The 3dδ level of SN²²⁺ at R = 0.25 bohr

An electron in ℝ³ has H = −½Δ − 16/r_A − 7/r_B in atomic units, with A and B fixed 0.25 apart. In ξ = (r_A+r_B)/0.25 and η = (r_B−r_A)/0.25, 3dδ has axial angular momentum m = 2, no node in ξ and no node in η. We enclose the 3dδ eigenvalue E.

Bounds are rounded outwards (lower ones down, upper ones up). Gaps and percentages come from the printed numbers, unless stated otherwise.

At R = 0 the level is the 3d state of charge 23, at −529/18. At large R, 3dδ becomes A's n = 3 parabolic state with n₁ = 0, n₂ = 0, at −128/9. The united-atom series −529/18 + (16928/405)R² estimates −26.78, without proof.

With E = −32p², 2r_Ar_B(H−E) splits into
X = −∂(ξ²−1)∂ + 4/(ξ²−1) + p²(ξ²−1) − 5.75ξ on ξ > 1 and Y = −∂(1−η²)∂ + 4/(1−η²) + p²(1−η²) − 2.25η on |η| < 1.
Let α be X's lowest eigenvalue, and β Y's lowest. Both grow with p, and they cancel at the p of 3dδ. So any p and λ with α ≥ λ ≥ −β prove E ≥ −32p², and the reverse inequalities prove the reverse.

For a lower bound take p = 0.93 and λ = −6.6, and put ν = 5.75/2p = 575/186 and x = 1.86(ξ−1). Expand in Laguerre functions, f = x e^(−x/2) Σ cₖLₖ⁽²⁾(x), whose squared norms go as the binomials C(k+2,2). X is the diagonal 3.72(k+3/2) − ν(ν−1) − 5.75, plus D†D with D = x d/dx + x/2 − 389/186, minus 3.72/(x+3.72). D†D is a sum of squares that link neighbouring k. The last term is −1 plus more squares, since f²x/(x+3.72) is the minimum of (f−d)² + xd²/3.72 over a second series d with coefficients dₖ. Dropping the squares that reach k ≥ 2 can only lower X + 6.6. It leaves a diagonal tail ≥ 6.40 and this form, exact in the proof and rounded here:
−1.035c₀² + 8.054c₁² + (1.091c₀ + 3c₁)² + (c₀ − d₀)² + 3(c₁ − d₁)² + 0.8065(d₀ − d₁)².
Gaussian elimination, here and below on the exact form, gives the pivots 1.81 (d₀), 0.602 (c₀), 3.12 (d₁), 2.15 (c₁). Each negative one counts an eigenvalue under λ, and with no negative pivot, α ≥ −6.6.

On series Σ (2l+1)uₗPₗ⁽²⁾(η) of associated Legendre functions, Y − 6.6 has the form Σ C(l+2,4)[(2l+1)(l²+l−8.85)uₗ² + 2.25(l+3)(uₗ−uₗ₊₁)² + 0.8649(l+3)(l+4)(uₗ−uₗ₊₂)²/(2l+3)]. Dropping the squares that reach l ≥ 6 leaves a tail ≥ 33.15 and this symmetric 4×4 band matrix:
l | diagonal | to l+1 | to l+2 | pivot
2 | 0.7067 | −11.25 | −3.707 | 0.707
3 | 209.2 | −67.5 | −20.18 | 30.1
4 | 1813 | −236.3 | – | 1261
5 | 8399 | – | – | 8304
With no negative pivot, β ≥ 6.6 and E ≥ −32(0.93)² ≥ −27.68.

For an upper bound keep every square, but set the coefficients with k ≥ 2 or l ≥ 6 to zero, which can only raise α and β. At p = 0.925, λ = −6.62 and ν = 115/37, X + 6.62 gives
−1.132c₀² + 7.703c₁² + (1.108c₀ + 3c₁)² + 3(0.1081c₁)² + (c₀ − d₀)² + 3(c₁ − d₁)² + 0.8108(d₀ − d₁)² + 3.243d₁²,
which is about −0.41 at (d₀, c₀, d₁, c₁) = (3, 6, 0, −1), so α < −6.62. Y − 6.62 gives Σ C(l+2,4)[(2l+1)(l²+l−8.87)uₗ² + 2.25(l+3)(uₗ−uₗ₊₁)² + 0.855625(l+3)(l+4)(uₗ−uₗ₊₂)²/(2l+3)], which is about −1.7 at (u₂, u₃, u₄, u₅) = (15, 1, 0, 0). So β < 6.62 and E < −27.38.

Keeping N Laguerre and L Legendre terms, and tuning p, gives these bounds on E. The spreads are the distances between the two bounds on α, and on β, at the true p.
N | L | α spread | β spread | lower | upper | gap/(−E) | time
0 | 0 | – | – | −41.6 | none | – | 10 ms
2 | 2 | 0.001 | 0.8 | −30.0 | −27.4 | 9.5% | 10 ms
2 | 4 | 0.001 | 0.0002 | −27.4657 | −27.4613 | 0.016% | 9 ms
3 | 6 | 4×10⁻⁵ | 1×10⁻⁸ | −27.462672 | −27.462573 | 0.00036% | 10 ms
4 | 6 | 3×10⁻⁶ | 1×10⁻⁸ | −27.4626123 | −27.4626051 | 2.6×10⁻⁵% | 10 ms
5 | 6 | 3×10⁻⁷ | 1×10⁻⁸ | −27.46260819 | −27.46260734 | 3.1×10⁻⁶% | 10 ms
The first row, with no squares, solves 6p + 2.875/p − 8.265625/p² = 3. With long cuts but one whole group of squares omitted, the bound is −34.5 without 2.25(1−η) (26% too low), −29.8 without p²(1−η²) (8.5% too low), −29.3 without D†D (6.7% too low) and −28.9 without the differences of the dₖ (5.2% too low). The estimate −26.78 was 2.5% too high.

Uncertified, the eigenfunctions of X and Y for 3dδ have ⟨ξ⟩ = 3.211, ⟨ξ²⟩ = 11.68, ⟨η⟩ = 0.111 and ⟨η²⟩ = 0.154. So ⟨1/r_A⟩ = 8(3.211 + 0.111)/(11.68 − 0.154) = 2.31, ⟨1/r_B⟩ = 8(3.211 − 0.111)/(11.68 − 0.154) = 2.15. Their unrounded values give ⟨−½Δ⟩ = 24.5 and, by the virial theorem, dE/dR = 12.

Changing the number of η nodes from 0, cuts that reach a gap of 0.01% before rounding give:
level | ξ, η nodes | p | N | L | E
3dδ | 0, 0 | 0.93 | 3 | 4 | [−27.464, −27.462]
4fδ | 0, 1 | 0.72 | 3 | 5 | [−16.510, −16.509]
5gδ | 0, 2 | 0.58 | 4 | 5 | [−10.614, −10.613]
6hδ | 0, 3 | 0.48 | 5 | 6 | [−7.3634, −7.3631]
7iδ | 0, 4 | 0.41 | 6 | 7 | [−5.4053, −5.4051]